Barta bounds for the 2pσ level of ClNa²⁷⁺ at R = 0.3

An electron in ℝ³ has H = −½Δ − 17/r_A − 11/r_B in atomic units, with A and B fixed 0.3 apart. With ξ = (r_A+r_B)/0.3 and η = (r_B−r_A)/0.3, 2pσ is f(ξ)g(η), where f has no node and g has one node. We enclose its energy E without any integral.

Bounds are rounded outwards (lower ones down, upper ones up). Gaps come from the printed bounds.

For E = −(200/9)p², 2r_Ar_B(H−E) acts on fg as the sum of
X = −(ξ²−1)∂² − 2ξ∂ + p²(ξ²−1) − 8.4ξ and Y = −(1−η²)∂² + 2η∂ + p²(1−η²) − 1.8η.
X's lowest eigenvalue α and Y's second β grow with p and cancel at 2pσ, so α + β ≥ 0 at some p proves E ≥ −(200/9)p². Barta's inequality, applied between the nodes, keeps them within the ranges of Xf/f and Yg/g for trial functions with the right numbers of nodes. These ratios have poles unless Xf and Yg vanish at the nodes.

From below, take p = 2.31, t = (ξ−1)/(ξ+1) in [0,1), and f = (ξ+1)^(0.82) e^(−2.31ξ)h(t). Then Xf/f has the term (4.62×1.82 − 8.4)ξ ≥ 0.0084, and the rest is −4.608 − 0.672t − [t(1−t)²h″ + (1 − 9.6t − 0.64t²)h′]/h. Put h = exp(∫v dt) with v = 0.07. That makes the rest
−4.678 − 0.005t + 0.055t² − 0.005t³,
whose turning and end values are −4.678 at t = 0, −4.679 at 0.05 and −4.634 at 1. Adding the ξ term's 0.0084, α ≥ −4.68.
Put g = (η−0.56)exp(∫v dη) with v = ℓ + (η−0.56)(1.08), where ℓ ≈ 0.816 has the least degree that makes Yg vanish at 0.56. Then Yg/g = 5.336 − 1.8η − 5.336η² − (1−η²)(1.125 + 0.456η + 1.166η²) + 2η(0.211 + 1.08η) − (−0.754 − 1.632η − 2.16η²), the last bracket coming from differentiating the factor (η−0.56). That is
4.965 − 0.202η − 1.058η² + 0.456η³ + 1.166η⁴,
whose turning and end values are 4.820 at η = −1, 4.694 at −0.80, 4.975 at −0.09, 4.713 at 0.59 and 5.328 at 1. So β ≥ 4.69, α + β ≥ 0.01, and E ≥ −(200/9)(2.31)² ≥ −118.6. Here and below, coefficients are shown rounded, but each step and value uses the exact ones.

From above, take p = 2.27, and f = (ξ+1)^(0.85) e^(−2.27ξ)h(t). Then Xf/f has the term (4.54×1.85 − 8.4)ξ ≤ −0.001, and the rest is −4.709 − 0.7225t − [t(1−t)²h″ + (1 − 9.38t − 0.7t²)h′]/h. Put h = exp(∫v dt) with v = 0.07. That makes the rest
−4.779 − 0.0708t + 0.0588t² − 0.0049t³,
whose turning and end values are −4.7790 at t = 0, −4.8015 at 0.66 and −4.7959 at 1. Adding the ξ term's −0.001, α ≤ −4.780.
Put g = (η−0.5)exp(∫v dη) with v = ℓ + (η−0.5)(1.11 + 0.12η), where ℓ ≈ 0.6667 has the least degree that makes Yg vanish at 0.5. Then Yg/g = 5.1529 − 1.8η − 5.1529η² − (1−η²)(1.0625 + 0.4745η + 1.1293η² + 0.252η³ + 0.0144η⁴) + 2η(0.1117 + 1.05η + 0.12η²) − (−0.4467 − 1.0933η − 2.22η² − 0.24η³)
= 4.5371 − 0.9578η − 0.8997η² + 0.7025η³ + 1.1149η⁴ + 0.252η⁵ + 0.0144η⁶,
whose turning and end values are 4.7700 at η = −1, 4.7452 at −0.83, 4.7654 at −0.51, 3.9535 at 0.62 and 4.7633 at 1. So β ≤ 4.770, α + β ≤ −0.01, and E ≤ −(200/9)(2.27)² ≤ −114.5.

At p = 2.31, α's floor −4.68 becomes −5.28 without the coefficient 0.07. At p = 2.31, β's floor 4.69 becomes 4.32 with the node 0.56 at 0.51, 4.55 with the node 0.56 at 0.61 and 1.45 without the coefficient 1.08. Without (ξ+1)^(0.82), Xf/f would fall like −3.78ξ and give no bound.

Tuning p, the nodes and the polynomials in the two exponents, of the listed degrees in t and η, gives these bounds on E. It starts from a fit to the finite-difference results below. The slack is how far the floors lie under α and β at the true p.
degrees | lower | upper | gap/(−E) | slack under α, β | time
0, 1 | −232 | −81 | 130% | 0.6, 2 | 50 ms
0, 2 | −129 | −112 | 15% | 0.6, 0.09 | 60 ms
1, 3 | −118.0 | −114.8 | 2.8% | 0.0004, 0.09 | 80 ms
1, 4 | −116.17 | −115.81 | 0.31% | 0.0004, 0.008 | 80 ms
2, 5 | −116.14 | −115.92 | 0.19% | 3×10⁻⁵, 0.007 | 90 ms
3, 7 | −116.009 | −115.993 | 0.014% | <10⁻⁶, 0.0003 | 0.1 s
4, 9 | −116.0024 | −116.0011 | 0.0011% | <10⁻⁶, 2×10⁻⁵ | 0.1 s

Finite differences, uncertified, give E ≈ −116.002 and α = −β ≈ −4.743, with g vanishing at η ≈ 0.534.